A ground-state mean from energy bounds: the XY model in a field on an open chain of three sites

Each site has a spin ½ with Pauli matrices X, Y, Z, and a string is a product of these. Enclose ⟨O⟩ in any ground state, for
  (a) H = X₁X₂ + X₂X₃ + Y₁Y₂ + Y₂Y₃ − 5Z₁ − 2Z₂ − 5Z₃
    O = Z₁
  (b) H = −X₁X₂ − X₂X₃ − Y₁Y₂ − Y₂Y₃ − 2X₁ − 2X₂ − X₃
    O = X₁
  (c) H = −3X₁X₂ − 3X₂X₃ − Y₁Y₂ − Y₂Y₃ − X₁ − 3X₂ − X₃
    O = X₁ + X₂ + X₃
  (d) H = −3X₁X₂ − 3X₂X₃ + Y₁Y₂ + Y₂Y₃ − 5Z₁ − 5Z₂ − 5Z₃
    O = X₂X₃

Bounds are rounded outwards (lower ones down, upper ones up). Percentages come from the rounded numbers as printed.

(a) For an upper bound, take the state with Z₁ = Z₂ = Z₃ = 1. Only products of the fixed strings have nonzero means, so ⟨X₁X₂⟩ = ⟨X₂X₃⟩ = ⟨Y₁Y₂⟩ = ⟨Y₂Y₃⟩ = 0. This gives ⟨H⟩ = −5 − 2 − 5 = −12.

If K = H + λO has ⟨K⟩ ≥ L in every state, then in a ground state λ⟨O⟩ is at least L minus the trial energy.

For λ = 4, K = X₁X₂ + X₂X₃ + Y₁Y₂ + Y₂Y₃ − Z₁ − 2Z₂ − 5Z₃. On any set of mutually anticommuting strings P, Σ⟨P⟩² ≤ 1, because the operator Σ⟨P⟩P has the mean Σ⟨P⟩² and squares to that same number. These inequalities can be added with weights. The weighted sets
  2 × {X₁X₂, Z₁}
  3 × {X₂X₃, Y₁Y₂, Z₂}
  3 × {X₂X₃, Z₃}
  1 × {X₁X₂, Y₂Y₃, Z₂}
  5 × {Y₂Y₃, Z₃}
add up to 3⟨X₁X₂⟩² + 6⟨X₂X₃⟩² + 3⟨Y₁Y₂⟩² + 6⟨Y₂Y₃⟩² + 2⟨Z₁⟩² + 4⟨Z₂⟩² + 8⟨Z₃⟩² ≤ 14. By Cauchy–Schwarz, with each squared coupling divided by its coefficient in that sum,
  ⟨K⟩² ≤ 14·(1/3 + 1/6 + 1/3 + 1/6 + 1/2 + 4/4 + 25/8) = 315/4,
so ⟨O⟩ ≥ (−√(315/4) + 12)/4 ≥ 0.781.

From above we keep the trivial ⟨O⟩ ≤ 1.

Hence 0.781 ≤ ⟨O⟩ ≤ 1.000, which is 11% of [−1, 1]. Numerically (uncertified) ⟨O⟩ ≈ 1.000.

(b) For an upper bound, take the state (unnormalized, with Z = 1 on ↑):
  3|↑↑↑⟩ + 4|↑↑↓⟩ + 5|↑↓↑⟩ + 4|↑↓↓⟩ + 4|↓↑↑⟩ + 5|↓↑↓⟩ + 4|↓↓↑⟩ + 3|↓↓↓⟩ on sites 1, 2 and 3, with ⟨X₁⟩ = ⟨X₃⟩ = ⟨X₁X₂⟩ = ⟨X₂X₃⟩ = 32/33, ⟨X₂⟩ = 31/33, ⟨Y₁Y₂⟩ = ⟨Y₂Y₃⟩ = 8/33
This gives ⟨H⟩ = −32/33 − 32/33 − 8/33 − 8/33 − 2·(32/33) − 2·(31/33) − 32/33 = −238/33 ≤ −7.2121.

For λ = 2, K = −X₁X₂ − X₂X₃ − Y₁Y₂ − Y₂Y₃ − 2X₂ − X₃. The weighted sets
  3 × {Y₁Y₂, X₂}
  2 × {X₂X₃, Y₁Y₂}
  2 × {X₁X₂, Y₂Y₃}
  1 × {Y₂Y₃, X₂}
  2 × {Y₂Y₃, X₃}
add up to 2⟨X₁X₂⟩² + 2⟨X₂X₃⟩² + 5⟨Y₁Y₂⟩² + 5⟨Y₂Y₃⟩² + 4⟨X₂⟩² + 2⟨X₃⟩² ≤ 10. By Cauchy–Schwarz,
  ⟨K⟩² ≤ 10·(1/2 + 1/2 + 1/5 + 1/5 + 4/4 + 1/2) = 29,
so ⟨O⟩ ≥ (−√29 + 7.2121)/2 ≥ 0.913.

For λ = −4, K = −X₁X₂ − X₂X₃ − Y₁Y₂ − Y₂Y₃ − 6X₁ − 2X₂ − X₃. The weighted sets
  6 × {Y₁Y₂, X₁}
  1 × {X₂X₃, Y₁Y₂}
  1 × {X₁X₂, Y₂Y₃}
  2 × {Y₂Y₃, X₂}
  1 × {Y₂Y₃, X₃}
add up to ⟨X₁X₂⟩² + ⟨X₂X₃⟩² + 7⟨Y₁Y₂⟩² + 4⟨Y₂Y₃⟩² + 6⟨X₁⟩² + 2⟨X₂⟩² + ⟨X₃⟩² ≤ 11. By Cauchy–Schwarz,
  ⟨K⟩² ≤ 11·(1 + 1 + 1/7 + 1/4 + 36/6 + 4/2 + 1) = 3509/28,
so ⟨O⟩ ≤ (√(3509/28) − 7.2121)/4 ≤ 0.996.

Hence 0.913 ≤ ⟨O⟩ ≤ 0.996, which is 4.2% of [−1, 1]. Numerically ⟨O⟩ ≈ 0.980.

(c) For an upper bound, take the state:
  5|↑↑↑⟩ + 6|↑↑↓⟩ + 7|↑↓↑⟩ + 6|↑↓↓⟩ + 6|↓↑↑⟩ + 7|↓↑↓⟩ + 6|↓↓↑⟩ + 5|↓↓↓⟩ on sites 1, 2 and 3, with ⟨X₁⟩ = ⟨X₃⟩ = ⟨X₁X₂⟩ = ⟨X₂X₃⟩ = 72/73, ⟨X₂⟩ = 71/73, ⟨Y₁Y₂⟩ = ⟨Y₂Y₃⟩ = 12/73
This gives ⟨H⟩ = −3·(72/73) − 3·(72/73) − 12/73 − 12/73 − 72/73 − 3·(71/73) − 72/73 = −813/73 ≤ −11.1369.

For λ = 1, K = −3X₁X₂ − 3X₂X₃ − Y₁Y₂ − Y₂Y₃ − 2X₂. The weighted sets
  1 × {Y₁Y₂, X₂}
  3 × {X₂X₃, Y₁Y₂}
  3 × {X₁X₂, Y₂Y₃}
  1 × {Y₂Y₃, X₂}
add up to 3⟨X₁X₂⟩² + 3⟨X₂X₃⟩² + 4⟨Y₁Y₂⟩² + 4⟨Y₂Y₃⟩² + 2⟨X₂⟩² ≤ 8. By Cauchy–Schwarz,
  ⟨K⟩² ≤ 8·(9/3 + 9/3 + 1/4 + 1/4 + 4/2) = 68,
so ⟨O⟩ ≥ (−√68 + 11.1369) ≥ 2.890.

For λ = −4, K = −3X₁X₂ − 3X₂X₃ − Y₁Y₂ − Y₂Y₃ − 5X₁ − 7X₂ − 5X₃. The weighted sets
  5 × {Y₁Y₂, X₁}
  4 × {Y₁Y₂, X₂}
  3 × {X₂X₃, Y₁Y₂}
  3 × {X₁X₂, Y₂Y₃}
  3 × {Y₂Y₃, X₂}
  5 × {Y₂Y₃, X₃}
add up to 3⟨X₁X₂⟩² + 3⟨X₂X₃⟩² + 12⟨Y₁Y₂⟩² + 11⟨Y₂Y₃⟩² + 5⟨X₁⟩² + 7⟨X₂⟩² + 5⟨X₃⟩² ≤ 23. By Cauchy–Schwarz,
  ⟨K⟩² ≤ 23·(9/3 + 9/3 + 1/12 + 1/11 + 25/5 + 49/7 + 25/5) = 70357/132,
so ⟨O⟩ ≤ (√(70357/132) − 11.1369)/4 ≤ 2.988.

Hence 2.890 ≤ ⟨O⟩ ≤ 2.988, which is 1.6% of [−3, 3]. Numerically ⟨O⟩ ≈ 2.959.

(d) For an upper bound, take the state:
  5|↑↑↑⟩ + |↑↓↓⟩ + |↓↓↑⟩ on sites 1, 2 and 3, with ⟨Z₁⟩ = ⟨Z₃⟩ = 25/27, ⟨Z₂⟩ = 23/27, ⟨X₁X₂⟩ = ⟨X₂X₃⟩ = 10/27, ⟨Y₁Y₂⟩ = ⟨Y₂Y₃⟩ = −10/27
This gives ⟨H⟩ = −3·(10/27) − 3·(10/27) − 10/27 − 10/27 − 5·(25/27) − 5·(23/27) − 5·(25/27) = −445/27 ≤ −16.4814.

For λ = 3/2, K = −3X₁X₂ − (3/2)X₂X₃ + Y₁Y₂ + Y₂Y₃ − 5Z₁ − 5Z₂ − 5Z₃. The weighted sets
  4 × {X₁X₂, Z₁}
  2 × {X₂X₃, Y₁Y₂, Z₂}
  3 × {X₂X₃, Z₃}
  2 × {X₁X₂, Y₂Y₃, Z₂}
  1 × {Y₂Y₃, Z₃}
add up to 6⟨X₁X₂⟩² + 5⟨X₂X₃⟩² + 2⟨Y₁Y₂⟩² + 3⟨Y₂Y₃⟩² + 4⟨Z₁⟩² + 4⟨Z₂⟩² + 4⟨Z₃⟩² ≤ 12. By Cauchy–Schwarz,
  ⟨K⟩² ≤ 12·(9/6 + (9/4)/5 + 1/2 + 1/3 + 25/4 + 25/4 + 25/4) = 1292/5,
so ⟨O⟩ ≥ (−√(1292/5) + 16.4814)/(3/2) ≥ 0.271.

For λ = −3/2, K = −3X₁X₂ − (9/2)X₂X₃ + Y₁Y₂ + Y₂Y₃ − 5Z₁ − 5Z₂ − 5Z₃. The weighted sets
  5 × {X₁X₂, Z₁}
  3 × {X₂X₃, Y₁Y₂, Z₂}
  5 × {X₂X₃, Z₃}
  2 × {X₁X₂, Y₂Y₃, Z₂}
add up to 7⟨X₁X₂⟩² + 8⟨X₂X₃⟩² + 3⟨Y₁Y₂⟩² + 2⟨Y₂Y₃⟩² + 5⟨Z₁⟩² + 5⟨Z₂⟩² + 5⟨Z₃⟩² ≤ 15. By Cauchy–Schwarz,
  ⟨K⟩² ≤ 15·(9/7 + (81/4)/8 + 1/3 + 1/2 + 25/5 + 25/5 + 25/5) = 66025/224,
so ⟨O⟩ ≤ (√(66025/224) − 16.4814)/(3/2) ≤ 0.459.

Hence 0.271 ≤ ⟨O⟩ ≤ 0.459, which is 9.4% of [−1, 1]. Numerically ⟨O⟩ ≈ 0.365.